Lowest level of a quantum-well structure with 350 meV barriers

In this cross-section the outer rectangles reach to infinity. The inner columns are 4, 8 and 6 nm wide, and the inner rows, from the top, 5 and 5 nm high.

  1    2    3    4    5
  6   [7]  [8]   9   10
[11] [12] [13] [14]  15
 16  [17]  18  [19]  20

Brackets mark the well material, with V = 0 and effective mass m = 0.067. Elsewhere V = 350 meV and m = 0.1. Bound the lowest level E of −∇·c∇ + V in the plane, where c = (38.1/m) meV·nm², and its binding energy below the continuum of the quantum wells. Then bound the probabilities of some well-occupied rectangles.

Bounds, including those on the binding energy and probabilities, are rounded outwards (lower ones down, upper ones up). Gaps, binding energies and the probabilities' ranges come from the printed bounds.

In meV and nm, c = 568.7 in the well and 381.0 outside. Motion along any one column or row costs at least that line's one-dimensional lowest level ε.

line | well widths | ε ≥
column 1, 6, 11, 16 | 5 nm | 84.8
column 2, 7, 12, 17 | unbounded | 0
column 3, 8, 13, 18 | 10 nm | 32.6
column 4, 9, 14, 19 | unbounded | 0
column 5, 10, 15, 20 | no well | 350
row 1, 2, 3, 4, 5 | no well | 350
row 6, 7, 8, 9, 10 | 12 nm | 24.5
row 11, 12, 13, 14, 15 | unbounded | 0
row 16, 17, 18, 19, 20 | 4 nm and 6 nm | 67.4

The outermost lines put the continuum's edge between 67.402 and 67.403. With ε as the potential along the other axis, and the smaller c throughout, the adiabatic bound is E ≥ 26.7 by columns and 28.1 by rows. Hard walls around a 12×10 nm rectangle give E ≤ 568.7×61π²/3600 ≤ 95.2, too high to show binding.

Hersch's method gives each shared border its own number p, and adds p∫ψ² over that border to the energy on one side and −p∫ψ² on the other, which changes nothing in total. Each rectangle then separates into intervals with these Robin coefficients at their ends (c∂ψ/∂n + pψ = 0), and E is at least the lowest rectangle's level. The table gives each interval's two coefficients and its ground state, with rounded constants and coordinates measured within the rectangle, and adds up the exact levels, each rounded down.

rectangle | x ends: ground state | y ends: ground state | level ≥
1 | (open, −315): exp(0.827x) | (−130, open): exp(−0.341y) | 350 − 260.5 − 44.4 = 45.1
2 | (315, −30): sin(0.243x + 0.29) | (−350, open): exp(−0.919y) | 350 + 22.4 − 321.6 = 50.8
3 | (30, 310): sin(0.210(8−x) + 0.25) | (−350, open): exp(−0.919y) | 350 + 16.7 − 321.6 = 45.1
4 | (−310, 245): cosh(0.814(6−x) + 1.1) | (−140, open): exp(−0.367y) | 350 − 252.3 − 51.5 = 46.2
5 | (−245, open): exp(−0.643x) | (−235, open): exp(−0.617y) | 350 − 157.6 − 145.0 = 47.4
6 | (open, −260): exp(0.682x) | (−220, 130): cosh(0.578(5−y) + 0.68) | 350 − 177.5 − 127.5 = 45.0
7 | (260, −40): sin(0.205x + 0.42) | (−30, 350): sin(0.200(5−y) + 0.31) | 23.8 + 22.6 = 46.4
8 | (40, 260): sin(0.191(8−x) + 0.40) | (−25, 350): sin(0.207(5−y) + 0.32) | 20.7 + 24.4 = 45.1
9 | (−260, 75): cosh(0.683(6−x) + 0.30) | (−215, 140): cosh(0.565(5−y) + 0.78) | 350 − 177.6 − 121.7 = 50.7
10 | (−75, open): exp(−0.197x) | (−330, 235): cosh(0.866(5−y) + 0.89) | 350 − 14.8 − 285.9 = 49.3
11 | (open, −115): exp(0.202x) | (255, 220): cos(0.349y − 0.91) | −23.3 + 69.3 = 46.0
12 | (115, −10): cos(0.184x − 0.83) | (140, 30): cos(0.217y − 0.85) | 19.2 + 26.8 = 46.0
13 | (10, 70): cos(0.119x − 0.15) | (285, 25): sin(0.254y + 0.47) | 8.0 + 36.8 = 44.8
14 | (−70, 355): sin(0.0577(6−x) + 0.092) | (75, 215): cos(0.277y − 0.44) | 1.8 + 43.5 = 45.3
15 | (−355, open): exp(−0.932x) | (25, 330): sin(0.293(5−y) + 0.33) | 350 − 330.8 + 32.7 = 51.9
16 | (open, −225): exp(0.591x) | (open, −255): exp(0.669y) | 350 − 132.9 − 170.7 = 46.4
17 | (225, 175): cos(0.375x − 0.81) | (open, −140): exp(0.246y) | 79.9 − 34.5 = 45.4
18 | (−175, −175): cosh(0.480x − 1.9) | (open, −285): exp(0.748y) | 350 − 87.7 − 213.2 = 49.1
19 | (175, 340): sin(0.312(6−x) + 0.48) | (open, −75): exp(0.132y) | 55.2 − 9.9 = 45.3
20 | (−340, open): exp(−0.892x) | (open, −25): exp(0.0656y) | 350 − 303.5 − 1.7 = 44.8

Hence E ≥ 44.8, set by rectangles 13 and 20. Subdividing tightens this. Each row below uses the optimal p on its grid for the lower bound, and Rayleigh–Ritz with piecewise biquadratic functions for the upper one. Those end in exponential tails.

parts per inner side | per open side | numbers p | lower | upper | gap/binding | time
1 | 1 | 31 | 45.49 | 53.51 | 41% | 9 ms
2 | 2 | 142 | 46.87 | 48.20 | 6.8% | 30 ms
4 | 4 | 604 | 47.45 | 47.77 | 1.6% | 80 ms
8 | 8 | 2488 | 47.646 | 47.721 | 0.38% | 0.4 s
16 | 17 | 10676 | 47.698 | 47.717 | 0.097% | 2.3 s

It binds by 19.685 to 19.705 meV (the table divides by the first), where the adiabatic bound allows 39.4 and the certificate 22.7.

Add a potential ±v where the ground state has probability P. As a trial state it gives E(±v) ≤ E ± vP, so with E ≤ 47.717, Hersch's lower bounds on E(+v) and E(−v) confine P.

place | v | E(+v) ≥ | E(−v) ≥ | proved range of P | best trial state
13 | 5 | 49.254 | 45.958 | 30.7% to 35.2% | 33.0%
8 | 5 | 48.888 | 46.321 | 23.4% to 28.0% | 25.7%
12 | 5 | 48.377 | 46.862 | 13.2% to 17.1% | 15.2%
7 | 5 | 48.103 | 47.162 | 7.7% to 11.1% | 9.4%
the barrier | 5 | 47.825 | 47.464 | 2.1% to 5.1% | 3.6%